A Coulomb centre in an anisotropic trap

(a) A particle in three dimensions has H = p₁² + p₂² + (1/4)p₃² − 2/r + 4y², with ħ = 1 and momenta p₁, p₂, p₃ along x, y, z. Enclose its lowest energy E₀.
(b) As in (a), with H = p₁² + p₂² + (1/4)p₃² − 2/r + 4x² + 4y².

Bounds are rounded outwards (lower ones down, upper ones up). Gaps and percentages come from the rounded numbers as printed.

(a) Split the coefficient of pᵢ² as sᵢ² + tᵢ². Expanding Σ‖(sᵢ∂ᵢ + κxᵢ/r)ψ‖² ≥ 0 gives Σsᵢ²pᵢ² ≥ (κ/r)Σsᵢ(1 − xᵢ²/r²) − κ², and the last sum is at least that of the two smallest sᵢ, so κ can be set to cancel the Coulomb term. The rest of each kinetic term goes to the trap, as t²p² + w²x² ≥ tw.

All of the kinetic energy: s = (1, 1, 1/2) needs κ = 2/(1/2 + 1) = 4/3, so E₀ ≥ −16/9 > −1.78.

One share for all axes: s = (12/13, 12/13, 6/13) leaves t = (5/13, 5/13, 5/26), and needs κ = 2/(6/13 + 12/13) = 13/9, so E₀ ≥ −169/81 + 10/13 = −1387/1053 > −1.32.

A share for each axis: s = (1, 4/5, 1/2) leaves t = (0, 3/5, 0), and needs κ = 2/(1/2 + 4/5) = 20/13, so E₀ ≥ −400/169 + 6/5 = −986/845 > −1.17.

A radial state sees the averages over the axes, (3/4)(−∇² + V) with V = 16r²/9 − 8/(3r); call the bracket's lowest level ε. Take ψ = (1 + 3r)φ with φ = e^(−3r), so that ψ′/φ = −9r. Averaging over the normalized φ², ⟨rⁿ⁺¹⟩/⟨rⁿ⟩ = (n + 3)/6, so ⟨1/r⟩ = 3, ⟨r⟩ = 1/2, ⟨r²⟩ = 1/3, ⟨r³⟩ = 5/18 and ⟨r⁴⟩ = 5/18. Then
  norm = ⟨9r² + 6r + 1⟩ = 3 + 3 + 1 = 7
  kinetic = ⟨81r²⟩ = 27
  potential = ⟨16r⁴ + 32r³/3 + 16r²/9 − 24r − 16 − 8/(3r)⟩ = 40/9 + 80/27 + 16/27 − 12 − 16 − 8 = −28
and ε ≤ (27 − 28)/7 = −1/7 < −0.14. Hence, from the unrounded value, E₀ ≤ (3/4)ε ≤ −3/28 < −0.10.

So −1.17 ≤ E₀ ≤ −0.10, a gap of 40% of the kinetic energy (2.68). Numerically (uncertified) E₀ ≈ −0.411. On the same scale the lower bounds −1.78, −1.32 and −1.17 miss it by 51%, 34% and 28%, and the upper by 12%.

(b) All of the kinetic energy: s = (1, 1, 1/2) needs κ = 2/(1/2 + 1) = 4/3, so E₀ ≥ −16/9 > −1.78.

One share for all axes: s = (4/5, 4/5, 2/5) leaves t = (3/5, 3/5, 3/10), and needs κ = 2/(2/5 + 4/5) = 5/3, so E₀ ≥ −25/9 + 6/5 + 6/5 = −17/45 > −0.38.

A share for each axis: s = (4/5, 4/5, 1/2) leaves t = (3/5, 3/5, 0), and needs κ = 2/(1/2 + 4/5) = 20/13, so E₀ ≥ −400/169 + 6/5 + 6/5 = 28/845 > 0.03.

A radial state sees the averages over the axes, (3/4)(−∇² + V) with V = 32r²/9 − 8/(3r); call the bracket's lowest level ε. Take ψ = (1 + 7r/2)φ with φ = e^(−7r/2), so that ψ′/φ = −49r/4. Averaging over the normalized φ², ⟨rⁿ⁺¹⟩/⟨rⁿ⟩ = (n + 3)/7, so ⟨1/r⟩ = 7/2, ⟨r⟩ = 3/7, ⟨r²⟩ = 12/49, ⟨r³⟩ = 60/343 and ⟨r⁴⟩ = 360/2401. Then
  norm = ⟨49r²/4 + 7r + 1⟩ = 3 + 3 + 1 = 7
  kinetic = ⟨2401r²/16⟩ = 147/4
  potential = ⟨392r⁴/9 + 224r³/9 + 32r²/9 − 98r/3 − 56/3 − 8/(3r)⟩ = 320/49 + 640/147 + 128/147 − 14 − 56/3 − 28/3 = −1482/49
and ε ≤ (147/4 − 1482/49)/7 = 1275/1372 < 0.93. Hence, from the unrounded value, E₀ ≤ (3/4)ε ≤ 3825/5488 < 0.70.

So 0.03 ≤ E₀ ≤ 0.70, a gap of 18% of the kinetic energy (3.67). Numerically (uncertified) E₀ ≈ 0.533. On the same scale the lower bounds −1.78, −0.38 and 0.03 miss it by 63%, 25% and 14%, and the upper by 4.6%.